Rotating before bounding: the Majorana–Hubbard model on a graph of six sites and seven bonds

The γᵢ are Hermitian, with γᵢγⱼ + γⱼγᵢ = 2δᵢⱼ, and act on 8 states, of both fermion parities. A string is a Hermitian product such as iγ₁γ₂, and squares to 1. Enclose the lowest eigenvalue E₀ of
  (a) H = −2iγ₁γ₂ − 2iγ₁γ₃ − 2iγ₂γ₄ + iγ₃γ₅ + iγ₃γ₆ + iγ₄γ₅ + iγ₄γ₆ + γ₃γ₄γ₅γ₆
  (b) H = iγ₁γ₂ + iγ₁γ₃ + iγ₂γ₄ + iγ₃γ₅ + iγ₃γ₆ + iγ₄γ₅ + iγ₄γ₆ + γ₃γ₄γ₅γ₆

Bounds, including intermediate ones, are rounded outwards (lower ones down, upper ones up). Percentages come from the rounded numbers as printed.

(a) A sum Σ aP of mutually anticommuting strings squares to Σ a², so it is at least −√(Σ a²). Splitting the terms into such groups,
  −2iγ₁γ₂ − 2iγ₁γ₃ ≥ −√(4 + 4) = −2√2
  −2iγ₂γ₄ + iγ₄γ₅ + iγ₄γ₆ ≥ −√(4 + 1 + 1) = −√6
  iγ₃γ₅ + iγ₃γ₆ ≥ −√(1 + 1) = −√2
  γ₃γ₄γ₅γ₆ ≥ −1
and E₀ ≥ −1 − 3√2 − √6 ≥ −7.6922.

A unitary U = exp(iθG/2) keeps the spectrum but changes this bound, so G and θ can be chosen to improve it. A string P that anticommutes with G becomes U†PU = cP + i·sPG, where c = cos θ and s = sin θ. G = iγ₃γ₄ with c = 0.6, s = 0.8 sends
  −2iγ₁γ₃ → −(6i/5)γ₁γ₃ + (8i/5)γ₁γ₄, −2iγ₂γ₄ → −(6i/5)γ₂γ₄ − (8i/5)γ₂γ₃, iγ₃γ₅ → (3i/5)γ₃γ₅ − (4i/5)γ₄γ₅, iγ₃γ₆ → (3i/5)γ₃γ₆ − (4i/5)γ₄γ₆, iγ₄γ₅ → (3i/5)γ₄γ₅ + (4i/5)γ₃γ₅, iγ₄γ₆ → (3i/5)γ₄γ₆ + (4i/5)γ₃γ₆
and gives H′ = −2iγ₁γ₂ − (6i/5)γ₁γ₃ + (8i/5)γ₁γ₄ − (6i/5)γ₂γ₄ − (8i/5)γ₂γ₃ + (7i/5)γ₃γ₅ − (i/5)γ₄γ₅ + (7i/5)γ₃γ₆ − (i/5)γ₄γ₆ + γ₃γ₄γ₅γ₆.
G = γ₂γ₃γ₅γ₆ with c = 0.96, s = −0.28 sends
  −2iγ₁γ₂ → −(48i/25)γ₁γ₂ − 0.56γ₁γ₃γ₅γ₆, −(6i/5)γ₁γ₃ → −(144i/125)γ₁γ₃ + 0.336γ₁γ₂γ₅γ₆, −(6i/5)γ₂γ₄ → −(144i/125)γ₂γ₄ − 0.336γ₃γ₄γ₅γ₆, −(i/5)γ₄γ₅ → −(24i/125)γ₄γ₅ − 0.056γ₂γ₃γ₄γ₆, −(i/5)γ₄γ₆ → −(24i/125)γ₄γ₆ + 0.056γ₂γ₃γ₄γ₅, γ₃γ₄γ₅γ₆ → 0.96γ₃γ₄γ₅γ₆ − (7i/25)γ₂γ₄
and gives H″ = −(48i/25)γ₁γ₂ − 0.56γ₁γ₃γ₅γ₆ − (144i/125)γ₁γ₃ + 0.336γ₁γ₂γ₅γ₆ + (8i/5)γ₁γ₄ − (179i/125)γ₂γ₄ + 0.624γ₃γ₄γ₅γ₆ − (8i/5)γ₂γ₃ + (7i/5)γ₃γ₅ − (24i/125)γ₄γ₅ − 0.056γ₂γ₃γ₄γ₆ + (7i/5)γ₃γ₆ − (24i/125)γ₄γ₆ + 0.056γ₂γ₃γ₄γ₅.

Grouping again,
  −(48i/25)γ₁γ₂ + (8i/5)γ₁γ₄ − (179i/125)γ₂γ₄ ≥ −2.881
  −(144i/125)γ₁γ₃ − (8i/5)γ₂γ₃ + (7i/5)γ₃γ₅ + (7i/5)γ₃γ₆ + 0.336γ₁γ₂γ₅γ₆ ≥ −2.815
  −(24i/125)γ₄γ₅ − (24i/125)γ₄γ₆ ≥ −0.272
  0.056γ₂γ₃γ₄γ₅ − 0.056γ₂γ₃γ₄γ₆ ≥ −0.08
  −0.56γ₁γ₃γ₅γ₆ + 0.624γ₃γ₄γ₅γ₆ ≥ −0.839
so E₀ ≥ −6.887.

For an upper bound, use the original H and start from the state with iγ₁γ₂ = 1, iγ₄γ₅ = iγ₃γ₆ = −1. Apply U in turn for
  G = iγ₁γ₆, c₁ = 15/17, s₁ = −8/17
  G = iγ₂γ₅, c₂ = 15/17, s₂ = −8/17
Only products of the fixed strings have nonzero means in the starting state, so ⟨iγ₁γ₂⟩ = c₁c₂ = 225/289, ⟨iγ₁γ₃⟩ = −s₁ = 8/17, ⟨iγ₂γ₄⟩ = −s₂ = 8/17, ⟨iγ₃γ₅⟩ = ⟨iγ₄γ₆⟩ = 0, ⟨iγ₃γ₆⟩ = −c₁ = −15/17, ⟨iγ₄γ₅⟩ = −c₂ = −15/17, ⟨γ₃γ₄γ₅γ₆⟩ = −c₁c₂ = −225/289. This gives ⟨H⟩ = −2·(225/289) − 2·(8/17) − 2·(8/17) − 15/17 − 15/17 − 225/289 = −1729/289 ≤ −5.9826.

Hence −6.887 ≤ E₀ ≤ −5.9826, a gap of 15% of the trial energy's depth below the spectrum's mean (at 0). Numerically (uncertified) E₀ ≈ −6.1231, so the lower bound has 84% of the slack.

(b) Grouping the terms,
  iγ₁γ₃ + iγ₃γ₅ + iγ₃γ₆ ≥ −√(1 + 1 + 1) = −√3
  iγ₂γ₄ + iγ₄γ₅ + iγ₄γ₆ ≥ −√(1 + 1 + 1) = −√3
  iγ₁γ₂ + γ₃γ₄γ₅γ₆ ≥ −2 (term by term)
and E₀ ≥ −2 − 2√3 ≥ −5.4642.

G = iγ₃γ₄ with c = 0.6, s = −0.8 sends
  iγ₁γ₃ → (3i/5)γ₁γ₃ + (4i/5)γ₁γ₄, iγ₂γ₄ → (3i/5)γ₂γ₄ − (4i/5)γ₂γ₃, iγ₃γ₅ → (3i/5)γ₃γ₅ + (4i/5)γ₄γ₅, iγ₃γ₆ → (3i/5)γ₃γ₆ + (4i/5)γ₄γ₆, iγ₄γ₅ → (3i/5)γ₄γ₅ − (4i/5)γ₃γ₅, iγ₄γ₆ → (3i/5)γ₄γ₆ − (4i/5)γ₃γ₆
and gives H′ = iγ₁γ₂ + (3i/5)γ₁γ₃ + (4i/5)γ₁γ₄ + (3i/5)γ₂γ₄ − (4i/5)γ₂γ₃ − (i/5)γ₃γ₅ + (7i/5)γ₄γ₅ − (i/5)γ₃γ₆ + (7i/5)γ₄γ₆ + γ₃γ₄γ₅γ₆.
G = iγ₁γ₃ with c = 0.6, s = −0.8 sends
  iγ₁γ₂ → (3i/5)γ₁γ₂ − (4i/5)γ₂γ₃, (4i/5)γ₁γ₄ → (12i/25)γ₁γ₄ + (16i/25)γ₃γ₄, −(4i/5)γ₂γ₃ → −(12i/25)γ₂γ₃ − (16i/25)γ₁γ₂, −(i/5)γ₃γ₅ → −(3i/25)γ₃γ₅ + (4i/25)γ₁γ₅, −(i/5)γ₃γ₆ → −(3i/25)γ₃γ₆ + (4i/25)γ₁γ₆, γ₃γ₄γ₅γ₆ → 0.6γ₃γ₄γ₅γ₆ − 0.8γ₁γ₄γ₅γ₆
and gives H″ = −(i/25)γ₁γ₂ − (32i/25)γ₂γ₃ + (3i/5)γ₁γ₃ + (12i/25)γ₁γ₄ + (16i/25)γ₃γ₄ + (3i/5)γ₂γ₄ − (3i/25)γ₃γ₅ + (4i/25)γ₁γ₅ + (7i/5)γ₄γ₅ − (3i/25)γ₃γ₆ + (4i/25)γ₁γ₆ + (7i/5)γ₄γ₆ + 0.6γ₃γ₄γ₅γ₆ − 0.8γ₁γ₄γ₅γ₆.

Grouping again,
  −(i/25)γ₁γ₂ + (4i/25)γ₁γ₅ + (4i/25)γ₁γ₆ ≥ −0.23
  (3i/5)γ₁γ₃ − (32i/25)γ₂γ₃ + 0.6γ₃γ₄γ₅γ₆ ≥ −1.536
  (12i/25)γ₁γ₄ + (3i/5)γ₂γ₄ + (16i/25)γ₃γ₄ + (7i/5)γ₄γ₅ + (7i/5)γ₄γ₆ ≥ −2.219
  −(3i/25)γ₃γ₅ − (3i/25)γ₃γ₆ − 0.8γ₁γ₄γ₅γ₆ ≥ −0.818
so E₀ ≥ −4.803.

For an upper bound, use the original H and start from the state with iγ₁γ₂ = iγ₄γ₅ = iγ₃γ₆ = −1. Apply U in turn for
  G = iγ₁γ₆, c₁ = 24/25, s₁ = 7/25
  G = iγ₂γ₅, c₂ = 24/25, s₂ = 7/25
Then ⟨iγ₁γ₂⟩ = ⟨γ₃γ₄γ₅γ₆⟩ = −c₁c₂ = −576/625, ⟨iγ₁γ₃⟩ = −s₁ = −7/25, ⟨iγ₂γ₄⟩ = −s₂ = −7/25, ⟨iγ₃γ₅⟩ = ⟨iγ₄γ₆⟩ = 0, ⟨iγ₃γ₆⟩ = −c₁ = −24/25, ⟨iγ₄γ₅⟩ = −c₂ = −24/25. This gives ⟨H⟩ = −576/625 − 7/25 − 7/25 − 24/25 − 24/25 − 576/625 = −4.3232.

Hence −4.803 ≤ E₀ ≤ −4.3232, a gap of 11% of the trial energy's depth below the spectrum's mean (at 0). Numerically E₀ ≈ −4.3778, so the lower bound has 89% of the slack.